49 particles with the image-screened repulsion 1/r − 1/√(r² + 1) in a periodic 2D cell

49 identical classical particles lie in a periodic cell of area 49, which is a square. They and their images interact by v(r) = 1/r − 1/√(r² + 1). Enclose e₀, the least value of the energy per particle e.

Bounds, including those on the frustration, are rounded outwards (lower ones down, upper ones up). Gaps come from the printed bounds.

The edges are 7, 7, and the wave exp(2πik·x) with indices (n₁ n₂) has k² = q/49, where q = n₁² + n₂². Take Ewald's split v = s + w with s = ∫ exp(−τr²) (1 − exp(−τ)) dτ/√(πτ) over τ > π, and let a hat denote the Fourier transform. Then e = b + ½ Σ s(r) + ½ Σ m ŵ(k). The first sum is over a particle's partners and images, averaged over particles, and the second over k ≠ 0, with m = |Σ exp(2πik·x)|²/2401. The constant is b = [ŵ(0) − w(0)]/2 = 1.64042. Both sums are nonnegative, so e₀ ≥ 1.6404.

A Bravais lattice fits if its reciprocal basis has integer indices with determinant ±49. The best found are:
basis | q | first three r (partners) | ½ Σ s | ½ Σ m ŵ | e, at most
(7 0) (3 −7) | 49, 58 | 1 (2), 1.088 (2), 1.152 (2) | 0.02094 | 0.01963 | 1.68099
(7 0) (2 −7) | 49, 53 | 1 (2), 1.04 (2), 1.229 (2) | 0.022153 | 0.020734 | 1.68331
(7 0) (1 7) | 49, 50 | 1 (2), 1.01 (2), 1.317 (2) | 0.0236785 | 0.0221220 | 1.68623
(7 0) (0 7) | 49, 49 | 1 (4), 1.414 (4), 2 (4) | 0.024362 | 0.022743 | 1.68753
None of 304 numerical descents beats the first.

Following Delsarte and Yudin, move a function g(x) = Σ g_k cos(2πk·x)/49 from the first sum to the second. Both stay nonnegative if g lies below s summed over images and g_k ≥ −ŵ(k), and the bound rises by [g₀ − g(0)]/2. Linear programs find g, and Taylor bounds on boxes prove the inequality. Gaps are relative to the 0.0406 between b and the upper bound. Unused waves have g_k = 0, so their ½ Σ m ŵ is dropped, which is listed for the best trial on the same scale. The relaxed (dual) optimum can give an unused wave an impossible m ≤ −0.002, and the first with k² < 5.5 is named.
q up to | waves | lower bound | gap | dropped | violated | seconds
16 | 48 | 1.6429 | 94% | 48% | m(4 1) = −0.46 | 0.1
32 | 100 | 1.6552 | 64% | 48% | m(5 3) = −0.36 | 0.2
53 | 176 | 1.6614 | 48% | 21% | m(8 2) = −0.020 | 0.5
109 | 348 | 1.67798 | 7.4% | under 0.1% | m(8 7) = −0.18 | 0.6
164 | 516 | 1.67850 | 6.1% | under 0.1% | m(13 0) = −0.077 | 1.3
245 | 776 | 1.67852 | 6.1% | under 0.1% | m(16 1) = −0.081 | 0.8
So 1.67852 ≤ e₀ ≤ 1.68099.

Some waves of the best certificate, with m averaged over those related by symmetry (uncertified; 0 means zero within the solvers' tolerance):
indices | number | q | k | ŵ | ŵ + g_k | m, relaxed | m, trial
(1 0) | 4 | 1 | 0.143 | 2.20 | 2.24 | 0 | 0
(1 1) | 4 | 2 | 0.202 | 1.65 | 1.69 | 0 | 0
(2 0) | 4 | 4 | 0.286 | 1.09 | 1.11 | 0 | 0
(6 0) | 4 | 36 | 0.857 | 0.0331 | 0.0146 | 0 | 0
(6 1) | 8 | 37 | 0.869 | 0.0304 | 0.0126 | 0 | 0
(6 2) | 8 | 40 | 0.904 | 0.0235 | 0.00756 | 0 | 0
(5 4) | 8 | 41 | 0.915 | 0.0216 | 0.00605 | 0 | 0
(6 3) | 8 | 45 | 0.958 | 0.0154 | 0.0026 | 0 | 0
(7 0) | 4 | 49 | 1.000 | 0.0111 | 0.00016 | 0 | 0.50
(5 5) | 4 | 50 | 1.010 | 0.0102 | 0.00015 | 0 | 0
(7 1) | 8 | 50 | 1.010 | 0.0102 | 0 | 0.052 | 0
(6 4) | 8 | 52 | 1.030 | 0.00871 | 0 | 0.064 | 0
(7 2) | 8 | 53 | 1.040 | 0.00804 | 0 | 0.18 | 0
(7 3) | 8 | 58 | 1.088 | 0.00539 | 0 | 0.19 | 0.25
(6 5) | 8 | 61 | 1.116 | 0.00426 | 0 | 0.18 | 0
(8 0) | 4 | 64 | 1.143 | 0.00337 | 0 | 0.20 | 0
(7 4) | 8 | 65 | 1.152 | 0.00312 | 0.00049 | 0 | 0.25
(8 1) | 8 | 65 | 1.152 | 0.00312 | 5.8×10⁻⁵ | 0 | 0
(8 2) | 8 | 68 | 1.178 | 0.00247 | 0.00055 | 0 | 0
(6 6) | 4 | 72 | 1.212 | 0.00182 | 0.0011 | 0 | 0
Over all waves, and from unrounded values, the trial's ½ Σ (ŵ + g_k) m is 30% of the gap, with 20% from (7 4), and its pairs' s − g is the rest.

The infinite triangular crystal has e = 1.67780. This cell provably frustrates it, by between 0.00072 and 0.0032 per particle.